The order of the low levels of B₂⁸⁺ at R = 0.4 bohr

Two electrons move in the continuum around fixed nuclei: B(1) and B(2) are a distance R apart, where R = 0.4. In atomic units Ĥ = h₁ + h₂ + 1/r₁₂, with h = −∇²/2 − 5/r_B(1) − 5/r_B(2). Energies omit the nuclear repulsion, 25/0.4 = 62.5. The point group is D∞h, of whose rotations about the z axis only multiples of 45° are used to sort the states. Levels are numbered 1¹Σg⁺, 2¹Σg⁺, … in each sector. How much of their order can be proved?

Bounds are rounded outwards (lower ones down, upper ones up). Gaps come from the printed numbers.

The states of h below −2.47 are counted by the eigenvalues above 1 of its Birman–Schwinger kernel. Expanding that in 1300 Sturmians, with a bound on the rest, shows that eigenvalue number 31 is at most 0.937, so there are only 30: 6×σg + 4×σu + 4×πu + 2×πg + 2×δg + δu + φu. Gaussian orbitals |i⟩ approximate those, and πg + 2×σg + σu + πu more allow for correlation. Bounds on their residuals prove h ≥ Σ eᵢ|i⟩⟨i| − 2.47(1 − P), where P projects on all 37. These are the main ones used below, with their radius about the centre of charge and their e:

orbital | √⟨r²⟩ | e
1σg | 0.309 | −27.567
1σu | 0.439 | −16.689
1πu | 0.645 | −10.720
2σg | 0.893 | −9.022
2σu | 1.2 | −6.386
3σg | 1.0 | −5.895
1πg | 1.1 | −5.668
1δg | 1.2 | −5.319
2πu | 1.5 | −5.022
4σg | 1.8 | −4.443
3σu | 2.2 | −3.433

Without repulsion a configuration has its bare energy, the sum of its e. A state with an electron outside P is only known to lie above −27.567 − 2.47 = −30.037, a ceiling on every bound from these orbitals. Bazley's projection restores part of the repulsion: by Cauchy–Schwarz, 1/r₁₂ is at least the operator that is (Q r₁₂ Q)⁻¹ on a set Q of configurations and 0 elsewhere, so that replacement lowers every level. Here Q holds all 1369 products, and the true Ĥ in the same space gives upper bounds (15 s). Each gap is relative to the level's distance below the one-electron ion at −27.566.

level | leading configuration (uncertified) | its bare energy | lower | upper | gap
1¹Σg⁺ | (1σg)² over 99% | −27.567 − 27.567 = −55.134 | −52.147 | −51.921 | 0.93%
1³Σu⁺ | 1σg 1σu over 99% | −27.567 − 16.689 = −44.256 | −42.318 | −42.277 | 0.28%
1¹Σu⁺ | 1σg 1σu 99% | −27.567 − 16.689 = −44.256 | −41.237 | −40.936 | 2.3%
1³Πu | 1σg 1πu over 99% | −27.567 − 10.720 = −38.287 | −36.670 | −36.625 | 0.50%
1¹Πu | 1σg 1πu 98% | −27.567 − 10.720 = −38.287 | −36.425 | −36.295 | 1.5%
1³Σg⁺ | 1σg 2σg over 99% | −27.567 − 9.022 = −36.589 | −35.331 | −35.311 | 0.26%
2¹Σg⁺ | 1σg 2σg 98% | −27.567 − 9.022 = −36.589 | −35.159 | −35.081 | 1.0%
2³Σu⁺ | 1σg 2σu 99% | −27.567 − 6.386 = −33.953 | −32.952 | −32.919 | 0.62%
2¹Σu⁺ | 1σg 2σu 97% | −27.567 − 6.386 = −33.953 | −32.855 | −32.770 | 1.6%
3¹Σg⁺ | 1σg 3σg 95% | −27.567 − 5.895 = −33.462 | −32.371 | −32.312 | 1.2%
2³Σg⁺ | 1σg 3σg 98% | −27.567 − 5.895 = −33.462 | −32.367 | −32.315 | 1.1%
1³Πg | 1σg 1πg 98% | −27.567 − 5.668 = −33.235 | −32.200 | −32.158 | 0.91%
1¹Πg | 1σg 1πg 98% | −27.567 − 5.668 = −33.235 | −32.188 | −32.139 | 1.1%
1³Δg | 1σg 1δg 98% | −27.567 − 5.319 = −32.886 | −31.970 | −31.892 | 1.8%
1¹Δg | 1σg 1δg 98% | −27.567 − 5.319 = −32.886 | −31.967 | −31.881 | 2.0%
2³Πu | 1σg 2πu 98% | −27.567 − 5.022 = −32.589 | −31.758 | −31.730 | 0.67%
2¹Πu | 1σg 2πu 96% | −27.567 − 5.022 = −32.589 | −31.702 | −31.643 | 1.4%
3³Σg⁺ | 1σg 4σg 98% | −27.567 − 4.443 = −32.010 | −31.317 | −31.296 | 0.56%
4¹Σg⁺ | 1σg 4σg 96% | −27.567 − 4.443 = −32.010 | −31.270 | −31.224 | 1.3%
5¹Σg⁺ | (1σu)² 91% | −16.689 − 16.689 = −33.378 | −31.116 | −30.902 | 6.4%
3³Σu⁺ | 1σg 3σu 99% | −27.567 − 3.433 = −31.000 | −30.441 | −30.377 | 2.3%
3¹Σu⁺ | 1σg 3σu 97% | −27.567 − 3.433 = −31.000 | −30.408 | −30.307 | 3.7%

The same calculation puts every other level at −30.237 or above, so exactly 8·1 + 4·2 + 6·3 + 4·6 = 58 states lie lower, counting each level's spin and spatial degeneracy. The proved order is 1¹Σg⁺ < 1³Σu⁺ < 1¹Σu⁺ < 1³Πu < 1¹Πu < 1³Σg⁺ < 2¹Σg⁺ < 2³Σu⁺ < 2¹Σu⁺ < {3¹Σg⁺, 2³Σg⁺} < {1³Πg, 1¹Πg} < {1³Δg, 1¹Δg} < 2³Πu < 2¹Πu < 3³Σg⁺ < 4¹Σg⁺ < 5¹Σg⁺ < {3³Σu⁺, 3¹Σu⁺}, with overlapping enclosures in braces. Repulsion puts 4¹Σg⁺ below 5¹Σg⁺, although 1σg 4σg starts 1.368 above (1σu)².

Separate Temple–Lehmann bounds with correlated Gaussians narrow 1¹Σg⁺ to [−51.9306919, −51.9306707], 1³Σu⁺ to [−42.2793662, −42.2793115] and 1¹Σu⁺ to [−40.955877, −40.955733].

Where one configuration makes up at least half of both a triplet and a singlet of the same symmetry, the best of these enclosures test Hund's rule. The means are those of the pure configuration in each spin:

configuration | levels | ⟨r₁₂⟩ | ⟨1/r₁₂⟩ | singlet − triplet | lower level
1σg 1σu | 1³Σu⁺, 1¹Σu⁺ | 0.577, 0.398 | 2.00, 3.46 | [1.3234345, 1.3236332] | triplet
1σg 1πu | 1³Πu, 1¹Πu | 0.694, 0.625 | 1.70, 2.09 | [0.200, 0.375] | triplet
1σg 2σg | 1³Σg⁺, 2¹Σg⁺ | 0.889, 0.873 | 1.30, 1.57 | [0.152, 0.250] | triplet
1σg 2σu | 2³Σu⁺, 2¹Σu⁺ | 1.14, 1.14 | 1.06, 1.21 | [0.064, 0.182] | triplet
1σg 3σg | 2³Σg⁺, 3¹Σg⁺ | 1.01, 1.00 | 1.19, 1.25 | [−0.056, 0.055] | undecided
1σg 1πg | 1³Πg, 1¹Πg | 1.06, 1.06 | 1.12, 1.15 | [−0.030, 0.061] | undecided
1σg 1δg | 1³Δg, 1¹Δg | 1.14, 1.14 | 1.02, 1.04 | [−0.075, 0.089] | undecided
1σg 2πu | 2³Πu, 2¹Πu | 1.43, 1.42 | 0.879, 0.973 | [0.028, 0.115] | triplet
1σg 4σg | 3³Σg⁺, 4¹Σg⁺ | 1.72, 1.71 | 0.726, 0.803 | [0.026, 0.093] | triplet
1σg 3σu | 3³Σu⁺, 3¹Σu⁺ | 2.13, 2.13 | 0.603, 0.655 | [−0.031, 0.134] | undecided